A band-filling lower bound for the Kondo lattice model on the kagome lattice at n = 1

Spin-½ electrons move on an infinite two-dimensional lattice with sites A, B and C in each cell. Each site i also has a localized spin ½, labelled i′. Each cell's bonds, with the far end's cell offset in brackets, are A–B, A–C, B–C, B–A(1,0), C–A(0,1), B–C(1,−1). Each site has four bonds.

  H = −Σ_bonds t T_ij + Σ_sites J_K S_i·S_i′,

with T_ij = Σ_σ (c†_iσ c_jσ + h.c.), n_i = n_i↑ + n_i↓ and S_i the spin at i. Here t = 1 and J_K = 1.5. There is n = 1 electron per site, and e is the ground-state energy per site. How well does Pauli's principle for composite fermions bound e?

Bounds are rounded outwards (lower ones down, upper ones up). Gaps and percentages come from the printed numbers.

All sites are equivalent, so a ground state averaged over lattice symmetries and spin rotations has ⟨n_iσ⟩ = 1/2. Let F_i = (S_i′·σ)c_i, with σ the Pauli matrices, and y = S_i·S_i′. Summed over spin, c†F = 2y and F†F = (3/4)n_i − 2y. The mean anticommutators are 1 for c and 3/4 − 2⟨y⟩ for F, with no cross term, and ⟨y⟩ ≥ −3/4 makes the latter at most 9/4. For any μ and λ, H − (μ − 3λ/4)N is a quadratic form in (c, F), and each level ε of the hopping matrix gives it the block [[ε − μ, 0.375 + λ/2], [0.375 + λ/2, λ]]. Since 0 ≤ A†A ≤ {A, A†} for any sum A of these operators, the matching block of occupations lies between 0 and diag(1, 9/4). Its least energy f is the sum of the negative eigenvalues of that diagonal matrix times the form's block. They solve E² − τE + D = 0, with τ the product's trace and D its determinant. With both spins,
  e ≥ μ − 0.75λ + 2 avg f(ε),
where avg is the mean over the levels.

At wave vector k the levels solve ε³ − (6 + 2 cos k₁ + 2 cos k₂ + 2 cos(k₁ − k₂))ε + 4 + 4 cos k₁ + 4 cos k₂ + 4 cos(k₁ − k₂) = 0. Let w sum the products of t over the walks of j steps from A to each site. By j:
    1: 1 on B(−1,0), C(0,−1), B, C. Σw² = 4.
    2: 4 on A; 1 on A(−1,0), B(−1,0), C(−1,0), B(−1,1), A(0,−1), B(0,−1), C(0,−1), B, C, A(0,1), C(1,−1), A(1,0). Σw² = 28.
    3: 7 on 4 sites; 4 on A; 2 on 10 sites; 1 on 12 sites. Σw² = 264.
    4: 28 on A; 15 on 4 sites; 12 on 4 sites; 11 on 4 sites; 6 on A(−1,1), A(1,−1); 4 on 8 sites; 3 on 4 sites; 2 on A(−1,−1), A(1,1); 1 on 16 sites. Σw² = 3004.
    5: 66 on 4 sites; 60 on A; 36 on 4 sites; 34 on 4 sites; 32 on A(−1,1), A(1,−1); 20 on 8 sites; 17 on 4 sites; 8 on A(−1,−1), A(1,1); 6 on 4 sites; 5 on 8 sites; 4 on 4 sites; 2 on 10 sites; 1 on 12 sites. Σw² = 37824.
    6: 264 on A; 196 on 4 sites; 152 on 4 sites; 139 on 4 sites; 112 on A(−1,1), A(1,−1); 79 on 8 sites; 63 on 4 sites; 44 on A(−1,−1), A(1,1); 32 on 4 sites; 29 on 8 sites; 24 on 4 sites; 12 on A(−2,2), A(2,−2); 11 on 8 sites; 7 on 8 sites; 5 on 4 sites; 3 on 4 sites; 2 on 8 sites; 1 on 16 sites. Σw² = 502784.
The moment M_j = avg ε^j is (−1)^j w at the start, and M_2j = Σw². These and longer walks give M_1 = 0, M_2 = 4, M_3 = −4, M_4 = 28, M_5 = −60, M_6 = 264, M_7 = −784 and M_8 = 3004.

A site's |t| add up to 4, so x = ε/4 lies in [−1, 1], and any polynomial p(x) ≤ f there gives a bound. It suffices that p ≤ 0, p ≤ τ and p² − τp + D ≥ 0, which exact root isolation confirms. The mean of x^j is M_j/4^j, shown rounded where it is long.
  μ = −0.2, λ = 0.1: τ = ε + 0.425, D = 0.225ε − 2313/6400, p = −1.818x² + 1.982x − 0.541, and −0.275 + 2(−0.541 − 1.818 × 0.25) gives e ≥ −2.2660.
  μ = 0.3, λ = 0.1: τ = ε − 0.075, D = 0.225ε − 3033/6400, p = 0.048x⁴ − 0.799x³ − 1.817x² + 2.633x − 0.786, and 0.225 + 2(−0.786 − 1.817 × 0.25 − 0.799 × (−0.0625) + 0.048 × 0.10938) gives e ≥ −2.1452.
  μ = 0.3, λ = 0.1: τ = ε − 0.075, D = 0.225ε − 3033/6400, p = −0.292x⁶ + 0.566x⁵ + 1.024x⁴ − 1.01x³ − 2.196x² + 2.657x − 0.75, and 0.225 + 2(−0.75 − 2.196 × 0.25 − 1.01 × (−0.0625) + 1.024 × 0.10938 + 0.566 × (−15/256) − 0.292 × 33/512) gives e ≥ −2.1268.
For the last, with each entry rounded from its exact value:
ε | τ | D | roots | f | p
−4 | −4.075 | −1.374 | −4.388, 0.313 | −4.388 | −4.427
−3 | −3.075 | −1.149 | −3.412, 0.337 | −3.412 | −3.414
−2 | −2.075 | −0.924 | −2.452, 0.377 | −2.452 | −2.460
−1 | −1.075 | −0.699 | −1.531, 0.456 | −1.531 | −1.532
0 | −0.075 | −0.474 | −0.727, 0.652 | −0.727 | −0.750
1 | 0.925 | −0.249 | −0.218, 1.143 | −0.218 | −0.234
2 | 1.925 | −0.024 | −0.012, 1.937 | −0.012 | −0.020
3 | 2.925 | 0.201 | 0.070, 2.855 | 0 | −0.012
4 | 3.925 | 0.426 | 0.112, 3.813 | 0 | −0.001

Upper bounds come from trial states. Uncorrelated sites, filled at random so as to minimize just the on-site terms, have energy −1.125. A Fermi sea among frozen local spins (a net spin of 0.05 per site) gives e ≤ −1.7618. Separate strips holding 5/6 of the bonds, in matrix-product states of bond dimension 120, give e ≤ −1.8105. A gap is the distance from a lower bound to −1.8105, relative to the energy −1.125 + 1.8105 = 0.6855 gained over the uncorrelated sites.

Higher degrees use longer walks:
highest degree allowed | μ | λ | lower bound | gap | seconds
2 | −0.2 | 0.1 | −2.2660 | 66% | 0.2
4 | 0.3 | 0.1 | −2.1452 | 49% | 0.1
6 | 0.3 | 0.1 | −2.1268 | 46% | 0.2
8 | 0.22 | 0.1 | −2.1069 | 43% | 0.3
12 | 0.24 | 0.1 | −2.1048 | 43% | 0.5
16 | 0.24 | 0.1 | −2.1042 | 43% | 0.7
24 | 0.25 | 0.1 | −2.1041 | 43% | 2

Bounding the two parts of H separately gives −1.7350 for the free band (at degree 24) and −1.125 for the on-site term, or −2.8600 together, a gap of 153%. The table's last row closes 72% of that. With λ = 0, which leaves out the identity for F†F, degree 24 gives −2.1590 in place of −2.1041.

Anderson's bound instead spreads one cell of H − μN over equivalent terms of an operator h on the sites A00 B00 C00 A01, numbered from 1, and takes its lowest level over all particle numbers. Sites are named by position, so B10 is site B of cell (1,0). The best weights, at μ = 0.74, round to
  h = −T_12 − 3.96(T_13 + T_23)/2 − 1.04 T_34 + (S_1·S_1′ + S_2·S_2′)/2 + 3.38 S_3·S_3′ + 0.12 S_4·S_4′ − 1.59(n_1 + n_2)/2 − 0.74 n_3 + 0.11 n_4.
With 0, 1, 2, … electrons the lowest levels are about 0.00, −5.56, −8.75, −9.207, −9.217, −9.186, −8.73, −8.01, −4.44. The proved minimum gives e ≥ [−9.2173 + 0.74 × 3]/3 ≥ −2.3325. A separate certificate, not shown, has less rounded coefficients, and its own minimum over all particle numbers gives −2.3319.
Below, J_K varies, and new upper bounds are from mean-field states or uncorrelated sites.
J_K | separate parts | degree 24 | cluster | upper bound
0.375 | −2.0163 | −1.7674 | −2.0707 | −1.7305
0.75 | −2.2975 | −1.8478 | −2.1479 | −1.7364
1.5 | −2.8600 | −2.1041 | −2.3319 | −1.8105
3 | −3.9850 | −2.8646 | −2.9213 | −2.2500
6 | −6.2350 | −4.8224 | −4.8099 | −4.5000
The cluster beats the degree-24 bound at J_K = 6.

Result: −2.1041 ≤ e ≤ −1.8105, a gap of 43%. The lower bound comes from band filling at degree 24, by a separate certificate that is not shown. The best mean-field energy found, −1.7618, is too high by 0.0487 to 0.3423.